Bounds on the strength of the ¹Ag → ¹Bu line of 1,5-naphthyridine

1,5-Naphthyridine, C₈H₆N₂, has the SMILES c1cnc2cccnc2c1, whose order numbers its heavy atoms. It is held planar, with these (y, z) in Å and their images under (y, z) → (−y, −z): C1 (−0.71, −2.37), C2 (0.70, −2.32), N3 (1.41, −1.21), C4 (0.71, −0.03), C5 (1.42, 1.20). Hydrogens lie on the outer bisectors, with C–H = 1.09 Å. Ĥ is the Coulomb Hamiltonian of 8 of its 10 valence π electrons (60 electrons in all are frozen) in 8 orbitals: π₂² π₃² π₄² π₅² of Hartree–Fock (RHF) in 6-31G, and the lowest 4 of the 5 virtual π combinations closest to the STO-3G space. Its rounded integrals define a finite-basis problem, not the continuum one. Energies are in mEh, with totals counted from E(RHF) = −415.163 Eh. The Fock levels are π₂ −499, π₃ −430 (20% each on C10 and C5), π₄ −344 (19% each on C4 and C9), π₅ −340 (18% each on C10 and C5), π₆ 132 (18% each on C10 and C5), π₇ 187 (21% each on C4 and C9), π₈ 245 (16% each on N3 and N8) and π₉ 350 (19% each on C1 and C6). Percentages are uncertified weights of orbitals on atoms and, below, of vectors in excitations i → a of the RHF determinant (only the largest are listed). The active orbitals are then relaxed to minimize the mean energy of the two states below (CASSCF), and keep their names.

ψ₀ is the lowest of 900 ¹Ag states and ψ₁ the lowest of 864 ¹Bu states (in C₂h), ω above it. Bound T = |⟨ψ₁|Σy|ψ₀⟩|, with the sum over electrons, in bohr, and this component's oscillator strength f = ⅔ωT² (ω in Eh), given sharp floors under the next level of each symmetry. The trial pairs φ₀, φ₁ start from the determinant with RHF's occupations and its best combination of single excitations (rank 0/1), and are improved by the Ritz method in their Krylov spaces. Bounds are rounded outwards. Widths are taken from the printed bounds; other table entries, intermediate steps and diagnostics use unrounded values.

As an exception, the bounds on f come from the printed ones on T and ω. The sines s₀ and s₁ and the margin e are rounded up, and the percentage after “at least” down.

ψ₁ is 51% π₄ → π₆ and 28% π₅ → π₇. The second levels, rounded down and proved by untimed Cholesky factorizations, are β = 184 for ¹Ag (18% π₅² → π₆²) and 178 for ¹Bu (76% π₅ → π₆). Filling the highest eigenvalues of y in these orbitals, 2.72, 1.48, 1.38 and 1.24, with 8 electrons gives ‖Σy‖ ≤ 13.7.

A trial state with mean energy E and spread σ is within an angle tan θ ≤ σ/(β − E) of its target; call the resulting sines s₀ and s₁. Let t = |⟨φ₁|Σy|φ₀⟩|, and let Δ_j = √(‖Σy φ_j‖² − t²) be the size of whatever else the operator makes of φ_j. Splitting each ψ along and across its φ, Cauchy–Schwarz puts T within e = s₁Δ₀ + s₀Δ₁ + s₀s₁‖Σy‖ of t cos θ₀ cos θ₁.

At Krylov 12, tan θ₀ ≤ 0.3285/(184 + 88.3335) and tan θ₁ ≤ 1.976/(178 − 111.9444), so s₀ = 0.00121 and s₁ = 0.0299. There t = 0.09982, Δ₀ = 2.68 (29% π₄ → π₇ and 28% π₅ → π₆) and Δ₁ = 2.50 (19% π₃ π₄ → π₆ π₈ and 14% π₄ → π₉). So e = 0.0299×2.68 + 0.00121×2.50 + 0.00121×0.0299×13.7 ≈ 0.084, and T lies between 0.9996×0.09982 − e and 0.09982 + e, in [0.01, 0.19]. Temple's corrections σ²/(β − E) are 0.000396 and 0.0591, which put ω in [200.218, 200.279] about E₁ − E₀ = 200.2779.
trial pair | dimensions | ms | t | Δ₀ | Δ₁ | s₀ | s₁ | T | ω | f
rank 0/1 | 1/8 | 0.4 | 0.04012 | 3.42 | 3.36 | no bound, as E > β | – | – | – | –
Krylov 2 | 2/2 | 3 | 0.05712 | 2.85 | 2.67 | 0.403 | 0.943 | [0, 9.1] | [−143, 256] | ≤ 15
Krylov 4 | 4/4 | 4 | 0.07881 | 2.67 | 2.48 | 0.128 | 0.519 | [0, 2.7] | [177, 206] | [0, 1.1]
Krylov 6 | 6/6 | 6 | 0.08554 | 2.68 | 2.51 | 0.0416 | 0.242 | [0, 0.98] | [196.5, 201.1] | [0, 0.13]
Krylov 8 | 8/8 | 8 | 0.08863 | 2.68 | 2.50 | 0.0146 | 0.115 | [0, 0.46] | [199.51, 200.45] | [0, 0.029]
Krylov 12 | 12/12 | 11 | 0.09982 | 2.68 | 2.50 | 0.00121 | 0.0299 | [0.01, 0.19] | [200.218, 200.279] | [0, 0.0049]
Krylov 16 | 16/16 | 14 | 0.1087 | 2.68 | 2.50 | 9.75×10⁻⁵ | 0.00957 | [0.082, 0.135] | [200.263, 200.270] | [0.0008, 0.0025]
Krylov 24 | 24/24 | 21 | 0.1112 | 2.68 | 2.50 | 5.79×10⁻⁷ | 0.000691 | [0.1093, 0.1131] | [200.267, 200.269] | [0.00159, 0.00171]

At Krylov 16, 99% of e comes from the upper state's angle alone; the upper state is 66 below its β, and the lower one 272. At Krylov 24, where one trial state is all but exact, T's interval, of first order in the errors, is 3.4% of its middle wide, while ω's, of second order, is 0.0010%. This space has no diffuse or outer correlating orbitals, so the real line can lie far from the model's. The starting pair gives f = 0.000235, at least 85% too low.